Ranking 4 shapes of H₇⁶⁺

Shape I: Sites 1–7 are fixed at (0,0,1), (1,1,0), (1,1,2), (2,2,1), (3,3,0), (3,3,2) and (4,4,1), in units of 1.8/√3.
Shape II: Sites 1–7 are fixed at (0,2,1), (1,1,2), (1,3,0), (2,0,1), (2,2,1), (2,2,3) and (3,3,2), in units of 1.8/√3.
Shape III: Sites 1–7 are fixed at (0,0,1), (0,2,1), (1,1,0), (1,1,2), (1,3,0), (2,0,1) and (3,1,2), in units of 1.8/√3.
Shape IV: Sites 1–7 are fixed at (0,2,1), (1,1,0), (1,3,2), (2,0,1), (2,2,1), (3,1,2) and (3,3,2), in units of 1.8/√3.
Each site holds a proton. An electron in ℝ³ has H = −½Δ − Σ Zᵢ/rᵢ in atomic units, Zᵢ being the 7 charges and rᵢ its distances to them. How do I, II, III and IV rank by the ground energy E, and by E + U with the nuclear repulsion U?

Bounds are rounded outwards (lower ones down, upper ones up). Differences and the percentage come from the printed bounds.

First, each one's point group, its repulsion, and the upper bound from an atomic orbital exp(−Zᵢrᵢ) on the best site:
I (D₂h): U = 8/1.8 + 2/√4.32 + 4/√8.64 + 2/3.6 + 4/√20.52 + 1/√34.56 is in [8.376203, 8.376204]. Site 4 feels the potential 4/1.8 + 2/2.94 ≈ 2.90, and gives E ≤ −3.22.
II (Cs): U = 8/1.8 + 3/√4.32 + 6/√8.64 + 4/√11.88 is in [9.089579, 9.089580]. Site 5 feels the potential 3/1.8 + 3/2.08 ≈ 3.11, and gives E ≤ −3.41.
III (C₂): U = 8/1.8 + 5/√4.32 + 3/√8.64 + 4/√11.88 + 1/3.6 is in [9.308986, 9.308987]. Site 3 feels the potential 3/1.8 + 2/2.08 + 1/2.94 ≈ 2.97, and gives E ≤ −3.29.
IV (Cs): U = 8/1.8 + 4/√4.32 + 4/√8.64 + 4/√11.88 + 1/3.6 is in [9.168068, 9.168069]. Site 5 feels the potential 4/1.8 + 2/2.08 ≈ 3.18, and gives E ≤ −3.46.

By Lieb's monotonicity theorem, E can't fall if none of the 21 distances shrinks. No matching of equal nuclei does that for any two of I, II, III and IV.

Write E = −k²/2. Relative to −½Δ + k²/2, each k/rᵢ has the eigenvalue 1/n on the nth shell of Sturmians (hydrogen orbitals with exponent k) about its site. Raising these to 1/(N+1) past shell N can only strengthen the attraction, and dropping them only weaken it, so finite matrices enclose E (Birman–Schwinger). The table has these enclosures, and how many of the 6 pairs they order.
N | I | II | III | IV | by E | by E+U | time
2 | [−4.71, −2.02] | [−4.74, −2.24] | [−4.78, −2.35] | [−4.75, −2.24] | 0 | 0 | 50 ms
4 | [−3.56, −3.01] | [−3.80, −3.49] | [−3.88, −3.55] | [−3.79, −3.48] | 0 | 2 | 60 ms
6 | [−3.45, −3.34] | [−3.753, −3.717] | [−3.832, −3.791] | [−3.745, −3.708] | 5 | 6 | 0.2 s
8 | [−3.435, −3.406] | [−3.745, −3.729] | [−3.824, −3.807] | [−3.737, −3.721] | 5 | 6 | 0.7 s
10 | [−3.430, −3.417] | [−3.7419, −3.7338] | [−3.8208, −3.8125] | [−3.7340, −3.7256] | 5 | 6 | 3.2 s

N = 10 leaves open II/IV in E. The ground state is invariant under its point group, and the same shells give a floor ρ under the second invariant level. So an invariant Gaussian trial function with variance σ² has Temple's E ≥ ⟨H⟩ − σ²/(ρ − ⟨H⟩).
II: 472 functions (18 s) give E ≤ ⟨H⟩ ≤ −3.7390234 and σ² ≤ 4.73×10⁻⁵; with ρ = −3.02, E(II) ≥ −3.7390234 − 4.73×10⁻⁵/0.7190234 ≥ −3.739090.
IV: 472 functions (17 s) give E ≤ ⟨H⟩ ≤ −3.7310623 and σ² ≤ 6.22×10⁻⁵; with ρ = −3.07, E(IV) ≥ −3.7310623 − 6.22×10⁻⁵/0.6610623 ≥ −3.731157.

With the best bounds above, the differences in E are II − III in [0.0734, 0.0818], IV − II in [0.00786, 0.00803] and I − IV in [0.301, 0.315]. So III < II < IV < I. The widest enclosure is 3.4% of the least difference between III and I, 0.3825. Despite a smaller U, II binds the electron better than IV. The single orbitals wrongly put IV below II, II below III and IV below III. The differences in E + U are II − I in [0.391, 0.405], IV − II in [0.08635, 0.08652] and III − IV in [0.0511, 0.0596]. So I < II < IV < III.